At which order in the interaction does each density-matrix bound fail? FPS, (8e, 7o)

The model geometry is Cs, with these bond lengths in Å: P–F 1.62; P–S 1.90. Angle: S–P–F 109°. H is the Coulomb Hamiltonian of 8 electrons in the 7 active orbitals of a ¹A′ CASSCF/def2-TZVP solution, with 16 inner orbitals (13 a′, 3 a″) kept full. The orbitals listed are the canonical Hartree–Fock orbitals of this H. This finite model is defined by its integrals in double precision, and its lower bounds say nothing about the continuum.

Orbitals (Cs labels; main atomic weights):
1 (a′): σ(P–F); F 2p 64%, P 3s 18%
2 (a′): σ(P–S); S 3p 49%, P 3s 23%
3 (a′): mixed; P 3p 48%, P 3s 24%
4 (a″): π(P–S); S 3p 66%, P 3p 31%
5 (a″): π*(P–S); P 3p 61%, S 3p 33%
6 (a′): σ*(P–S); P 3p 36%, S 3p 34%
7 (a′): σ*(P–F); P 3p 45%, F 2p 11%, non-valence 32%

The determinant Φ with occupations |2222000⟩ lies at −837.8067 hartree. E is H's lowest singlet eigenvalue, in millihartree (mEh) from there, and −E will be called the correlation energy. Now let F be Φ's Fock operator and H(λ) = F + λ(H − F), with integrals again in double precision. E(λ) is its lowest singlet eigenvalue minus ⟨Φ|H(λ)|Φ⟩. How do the lower bounds on E(λ)/λ² depend on λ?

Energy bounds are rounded outwards (lower ones down, upper ones up). The gaps and percentages that follow come from the printed numbers.

⟨H⟩ is linear in the one- and two-electron density matrices (the moments), so its minimum under conditions that every state obeys is a lower bound, here certified in interval arithmetic. The minimizing moments are called the optimum. With annihilators a, occupations n = a†a and their total N, ⟨B†B⟩ ≥ 0 for any linear combination B of monomials aa (D), a†a† (Q) or a†a (G). For aaa (T1) or a†aa (T2), the three-electron terms cancel in ⟨B†B + BB†⟩ ≥ 0. The moments are spin-invariant, and obey the sum rules ⟨X(N − 8)⟩ = ⟨XS_z⟩ = 0 for X = 1 or a†a.

The orbital energies are −953, −654, −468, −425, 58, 385, 801 mEh. As λ → 0, E/λ² tends to the MP2 energy. In it, moving electrons i,j → a,b gives −c(x² + y² − xy)/Δ, with the repulsion integrals x = (i,a|j,b) and y = (i,b|j,a), the rise Δ in orbital energies, and c = 1, 2 or 4 orderings of the indices. The largest terms are:
4,4 → 5,5: (4,5|4,5) = 100, so −100²/966 = −10.4
2,4 → 5,6: (2,5|4,6) = 14 and (2,6|4,5) = 63, so −4×(14² + 63² − 14×63)/1522 = −8.6
1,1 → 7,7: (1,7|1,7) = 167, so −167²/3508 = −8.0
3,4 → 5,6: (3,5|4,6) = −1 and (3,6|4,5) = 44, so −4×(1² + 44² + 1×44)/1336 = −5.9
2,2 → 6,6: (2,6|2,6) = 75, so −75²/2078 = −2.7
1,2 → 7,7: (1,7|2,7) = 62, so −2×62²/3209 = −2.4
3,3 → 6,6: (3,6|3,6) = 52, so −52²/1706 = −1.6
From unrounded integrals, all terms add up to −50.01 (uncertified).

Bounds on E/λ², from above by the numerically exact full-CI state Ψ, with each gap as a share of that correlation energy. Pauli caps each spin orbital at one electron, and – was not solved.
λ | weight of Φ | upper | D+Pauli | DQ | DG | DQG | DQG+T1 | DQG+T1+T2
1/32 | 0.99997 | −50.400 | −55743 (110501%) | −163.0 (223%) | −56.22 (12%) | −52.323 (3.8%) | −51.052 (1.3%) | –
1/16 | 0.99987 | −50.798 | −28196 (55406%) | −162.8 (220%) | −56.69 (12%) | −52.731 (3.8%) | −51.450 (1.3%) | –
1/8 | 0.9995 | −51.6173 | −14422 (27840%) | −162.6 (215%) | −57.67 (12%) | −53.575 (3.8%) | −52.273 (1.3%) | −51.6177 (0.00077%)
1/4 | 0.9977 | −53.3528 | −7539 (14030%) | −163.4 (206%) | −59.79 (12%) | −55.40 (3.8%) | −54.036 (1.3%) | −53.3547 (0.0036%)
1/2 | 0.9895 | −57.2838 | −4101 (7059%) | −170.6 (198%) | −64.83 (13%) | −59.67 (4.2%) | −58.118 (1.5%) | −57.2971 (0.023%)
1 | 0.938 | −67.8385 | −2439 (3495%) | −200.1 (195%) | −80.16 (18%) | −72.13 (6.3%) | −69.568 (2.5%) | −67.9497 (0.16%)
2 | 0.261 | −119.92 | −1681 (1302%) | −491 (309%) | −160.9 (34%) | −138.12 (15%) | −130.19 (8.6%) | −122.52 (2.2%)
−1/2 | 0.9938 | −44.6007 | −6558 (14604%) | −173.2 (288%) | −49.68 (11%) | −46.578 (4.4%) | −45.387 (1.8%) | −44.6038 (0.0070%)
−1 | 0.979 | −40.3960 | −3839 (9403%) | −193.5 (379%) | −45.22 (12%) | −42.63 (5.5%) | −41.439 (2.6%) | −40.4101 (0.035%)
seconds at λ = 1 | – | – | 0.05 | 0.06 | 0.09 | 0.1 | 0.2 | 1.5

If a gap in E goes as λᵖ, then doubling λ multiplies the gap in E/λ² by 2ᵖ⁻².
conditions | λ | p
D+Pauli | 1/32 to 1/16 | 2 + log₂(28145.202/55692.6) = 1.0
DQ | 1/32 to 1/16 | 2 + log₂(112.002/112.6) = 2.0
DG | 1/32 to 1/16 | 2 + log₂(5.892/5.82) = 2.0
DQG | 1/32 to 1/16 | 2 + log₂(1.933/1.923) = 2.0
DQG+T1 | 1/32 to 1/16 | 2 + log₂(0.652/0.652) = 2.0
DQG+T1+T2 | 1/4 to 1/2 | 2 + log₂(0.0133/0.0019) = 4.8
To judge by these couplings: D+Pauli fails already at first order; DQ, DG, DQG and DQG+T1 get the second-order (MP2) term wrong; DQG+T1+T2 has an error that falls much faster than λ².

An eigenvalue is the least value of a condition's mean square over B with coefficients of norm 1. These are uncertified, like the moments below (– if above −10⁻⁵).
λ | 1/8 | 1/4 | 1/2 | 1 | 2 | −1/2 | −1
G at the DQ optimum | −0.0060 | −0.025 | −0.11 | −0.46 | −1.9 | −0.095 | −0.37
T1 at the DQG optimum | −0.00002 | −0.00010 | −0.00050 | −0.0036 | −0.067 | −0.00029 | −0.0011
T2 at the DQG optimum | −0.00004 | −0.00018 | −0.00092 | −0.0059 | −0.11 | −0.00051 | −0.0018

At λ = 1/4, the DQ optimum violates G, for example on orbital 7 [σ*(P–F)]. For B = a†₇↑a₇↓, B†B = (1−n₇↑)n₇↓ = n₇↓ − n₇↑n₇↓ has the rounded mean 0.0000 in Ψ, but −0.0014 in that optimum.

At λ = 1/4, the DQG optimum violates T1, for example on orbitals 1 [σ(P–F)], 2 [σ(P–S)], 3 [mixed] and 7 [σ*(P–F)]. Take B₁ = a₇↑a₃↑a₂↑ and B₂ = a₇↑a₃↑a₁↑ (braces are anticommutators).
rounded mean of | Ψ | DQG
{B₁†, B₁} = n₂↑n₃↑n₇↑ + (1−n₂↑)(1−n₃↑)(1−n₇↑) = 1 − n₂↑ − n₃↑ − n₇↑ + n₂↑n₃↑ + n₂↑n₇↑ + n₃↑n₇↑ | 0.00022 | 0.00012
{B₂†, B₂} = n₁↑n₃↑n₇↑ + (1−n₁↑)(1−n₃↑)(1−n₇↑) | 0.00006 | 0.00000
{B₁†, B₂} = [n₃↑n₇↑ − (1−n₃↑)(1−n₇↑)]a†₂↑a₁↑ = −(1 − n₃↑ − n₇↑)a†₂↑a₁↑ | −0.00011 | −0.00008
In the last column B₂ has a mean square of about zero, which by Cauchy–Schwarz leaves no room for such a cross term. For B = B₁ + 2B₂, ⟨B†B + BB†⟩ = 0.00012 + 4×0.00000 − 4×0.00008 = −0.00020, against 0.00002 in Ψ.

At λ = 1/4, the DQG optimum violates T2, for example on orbitals 3 [mixed], 6 [σ*(P–S)] and 7 [σ*(P–F)]. Take B₁ = a†₃↓a₇↑a₃↑ and B₂ = a†₇↓a₇↑a₆↑.
rounded mean of | Ψ | DQG
{B₁†, B₁} = n₃↑(1−n₃↓)n₇↑ + (1−n₃↑)n₃↓(1−n₇↑) = n₃↓ − n₃↑n₃↓ + n₃↑n₇↑ − n₃↓n₇↑ | 0.000213 | 0.000184
{B₂†, B₂} = n₆↑n₇↑(1−n₇↓) + (1−n₆↑)(1−n₇↑)n₇↓ | 0.000021 | 0.000013
{B₁†, B₂} = [n₇↑ + (1−n₇↑)]a†₃↑a†₇↓a₆↑a₃↓ = a†₃↑a†₇↓a₆↑a₃↓ | −0.000043 | −0.000090
In the last column the cross term's size exceeds the Cauchy–Schwarz limit √(0.000184×0.000013) = 0.000049. For B = B₁ + 2B₂, ⟨B†B + BB†⟩ = 0.000184 + 4×0.000013 − 4×0.000090 = −0.000124, against 0.000125 in Ψ.

At λ = 2, the DQ optimum violates G, for example on orbitals 3 [mixed], 4 [π(P–S)] and 6 [σ*(P–S)]. Take B₁ = a†₄↑a₆↓ and B₂ = a†₄↑a₃↓.
rounded mean of | Ψ | DQ
B₁†B₁ = (1−n₄↑)n₆↓ = n₆↓ − n₄↑n₆↓ | 0.066 | 0.116
B₂†B₂ = n₃↓(1−n₄↑) = n₃↓ − n₃↓n₄↑ | 0.536 | −0.042
B₁†B₂ = (1 − n₄↑)a†₆↓a₃↓ | 0.089 | 0.314
The last column's −0.042 for B₂ is already impossible, and the cross term makes it worse. For B = B₁ − B₂, ⟨B†B⟩ = 0.116 − 0.042 − 2×0.314 = −0.554, against 0.424 in Ψ.

At λ = −1, the DG optimum violates Q, for example on orbitals 1 [σ(P–F)], 4 [π(P–S)] and 5 [π*(P–S)]. Take B₁ = a†₅↑a†₅↓, B₂ = a†₄↑a†₄↓ and B₃ = a†₁↑a†₁↓.
rounded mean of | Ψ | DG
B₁†B₁ = (1−n₅↑)(1−n₅↓) = 1 − n₅↑ − n₅↓ + n₅↑n₅↓ | 0.9845 | 0.9842
B₂†B₂ = (1−n₄↑)(1−n₄↓) = 1 − n₄↑ − n₄↓ + n₄↑n₄↓ | 0.0063 | 0.0066
B₃†B₃ = (1−n₁↑)(1−n₁↓) = 1 − n₁↑ − n₁↓ + n₁↑n₁↓ | 0.0017 | 0.0019
B₁†B₂ = a₅↓a₅↑a†₄↑a†₄↓ = a†₄↑a†₄↓a₅↓a₅↑ | 0.0778 | 0.0824
B₁†B₃ = a₅↓a₅↑a†₁↑a†₁↓ = a†₁↑a†₁↓a₅↓a₅↑ | 0.0060 | 0.0118
B₂†B₃ = a₄↓a₄↑a†₁↑a†₁↓ = a†₁↑a†₁↓a₄↓a₄↑ | 0.0006 | 0.0032
For B = B₁ − 10B₂ + 6B₃, the last column gives ⟨B†B⟩ = 0.9842 + 100×0.0066 + 36×0.0019 − 20×0.0824 + 12×0.0118 − 120×0.0032 = −0.1778, against 0.1197 in Ψ.

The DQ gap is 11 times the DG gap with repulsion (λ = 1), and 32 times it with attraction (λ = −1).